A four-state model of the O1–C2 π bond order in diformamide, bounded by hand

Diformamide, C₂H₃NO₂, is the planar all-trans zigzag O–CH–NH–CH–O, numbered 1 to 5 in that order. Its chain bonds lie in the yz plane at ±30° to +y, with the even atoms towards +z, and all its angles are 120°. Its bonds, and their symmetric copies, are O1–C2 = 1.21, C2–N3 = 1.39, C–H = 1.09 and N–H = 1.01 Å. Take the Coulomb Hamiltonian Ĥ of 6 π electrons (32 more are frozen) in 5 orbitals: π₁² π₂² π₃² of Hartree–Fock (RHF) in cc-pVDZ, and the 2 virtual π combinations closest to the STO-3G space. A is the O1–C2 π bond order, ½(u†v + v†u) summed over spin, for their atomic p_x orbitals u and v, averaged over its C₂v images. Atomic orbitals are the valence STO-3G functions, projected on the active orbitals and Löwdin-orthogonalized.

Keep only the RHF determinant Φ and the normalized parts π₂² → π₄² of ĤΦ, π₃ → π₅ of AΦ and π₂ π₃ → π₄ π₅ of ĤΦ. In that order, rounding defines a finite model. With rows separated by semicolons, the energy above Φ's, in 0.01 Eh, is
H = [0, 9, 0, 10; 9, 101, 0, −16; 0, 0, 51, 9; 10, −16, 9, 126],
and A = 0.8616 + 0.01B, with
B = [0, 0, 18, 0; 0, −96, 0, 0; 18, 0, −23, 7; 0, 0, 7, −71].
Enclose ⟨B⟩ in the lowest eigenvector ψ of H, whose eigenvalue is E₀. Bounds are rounded outwards.

The bounds on s² and 2sΔ, and the second proof's energy U, are rounded up before they are used. Widths and the percentage come from the printed numbers.

Without its first row and column, H has Gershgorin discs that start at 101 − 16 = 85, 51 − 9 = 42 and 126 − 16 − 9 = 101. By interlacing, its second eigenvalue is at least β = 42. The discs of B give −96 ≤ B ≤ 18. A trial vector with mean energy U and variance σ² is within an angle of ψ whose sine s obeys s² ≤ σ²/(σ² + (β − U)²). If B has mean b and variance Δ² in it, splitting ψ along and across it gives b − 2sΔ − s²(b + 96) ≤ ⟨B⟩ ≤ b + 2sΔ + s²(18 − b).

Φ itself has U = b = 0, σ² = 9² + 10² = 181 and Δ² = 18² = 324. So s² ≤ 181/(181 + 42²) ≈ 0.0931, 2sΔ ≤ 11.0, and ⟨B⟩ lies in [−20, 13].

First-order perturbation theory gives (1, −9/101, 0/51, −10/126), and 20 times that rounds to v = (20, −2, 0, −2). Then v·v = 408, Hv = (−38, 10, −18, −20) and Bv = (0, 192, 346, 142), so U = −740/408 ≈ −1.81373, σ² = 2268/408 − U² ≈ 2.2692, b = −668/408 ≈ −1.637 and Δ² = 176744/408 − b² ≈ 430.5. So s² ≤ 2.2692/(2.2692 + 43.814²) ≈ 0.00119, 2sΔ ≤ 1.44, and ⟨B⟩ lies in [−3.2, −0.1].

Correcting each entry but the first by its residual over H_ii − U gives (20, −2 − 6.4/102.8, 18/52.8, −2 + 23.6/127.8), and 5 times that rounds to v = (100, −10, 2, −9). Then v·v = 10185, Hv = (−180, 34, 21, 44) and Bv = (36, 960, 1691, 653), so U = −18694/10185 ≈ −1.835444, σ² = 35933/10185 − U² ≈ 0.15918, b = −8495/10185 ≈ −0.834 and Δ² = 4208786/10185 − b² ≈ 412.5. So s² ≤ 0.15918/(0.15918 + 43.835²) ≈ 8.29×10⁻⁵, 2sΔ ≤ 0.370, and ⟨B⟩ lies in [−1.22, −0.46].

A second proof needs no gap. If H + λB − L is positive, its mean in ψ gives λ⟨B⟩ ≥ L − E₀ ≥ L − U, with U = −1.8354 from the last v. Each L is just under the lowest eigenvalue of H + λB, found numerically, at the best of 12 round λ of each sign. For λ = 0.02 and L = −1.8608 that matrix is [1.8608, 9, 0.36, 10; 9, 100.9408, 0, −16; 0.36, 0, 52.4008, 9.14; 10, −16, 9.14, 126.4408]. Eliminating from the last row up, exactly but shown rounded, leaves [1.06992, 10.26541, −0.36287; 10.26541, 98.91614, 1.15659; −0.36287, 1.15659, 51.7401], then [1.06737, 10.27353; 10.27353, 98.89028], and finally 1.06737 − 10.27353²/98.89028 ≈ 7×10⁻⁵. All pivots are positive, so ⟨B⟩ ≥ (−1.8608 + 1.8354)/0.02 = −1.27.

For λ = −0.02 and L = −1.8192 that matrix is [1.8192, 9, −0.36, 10; 9, 104.7392, 0, −16; −0.36, 0, 53.2792, 8.86; 10, −16, 8.86, 129.2392]. Eliminating from the last row up, exactly but shown rounded, leaves [1.04544, 10.23801, −1.04555; 10.23801, 102.75838, 1.09688; −1.04555, 1.09688, 52.6718], then [1.02469, 10.25979; 10.25979, 102.73553], and finally 1.02469 − 10.25979²/102.73553 ≈ 8×10⁻⁵. All pivots are positive, so ⟨B⟩ ≤ (−1.8192 + 1.8354)/(−0.02) = −0.81.

The second proof's interval is 1.7 times narrower than the first proof's best. Together they put ⟨B⟩ in [−1.22, −0.81], and this model's ⟨A⟩ in [0.8494, 0.8535]. Diagonalization (uncertified) gives E₀ = −1.8373, a second eigenvalue of 49.9 against β = 42, and ⟨B⟩ = −1.039, of whose size the width is 39%. With all ¹A₁ states of these orbitals, ⟨A⟩ would be 0.831; the bounds cover neither the truncation nor the rounding.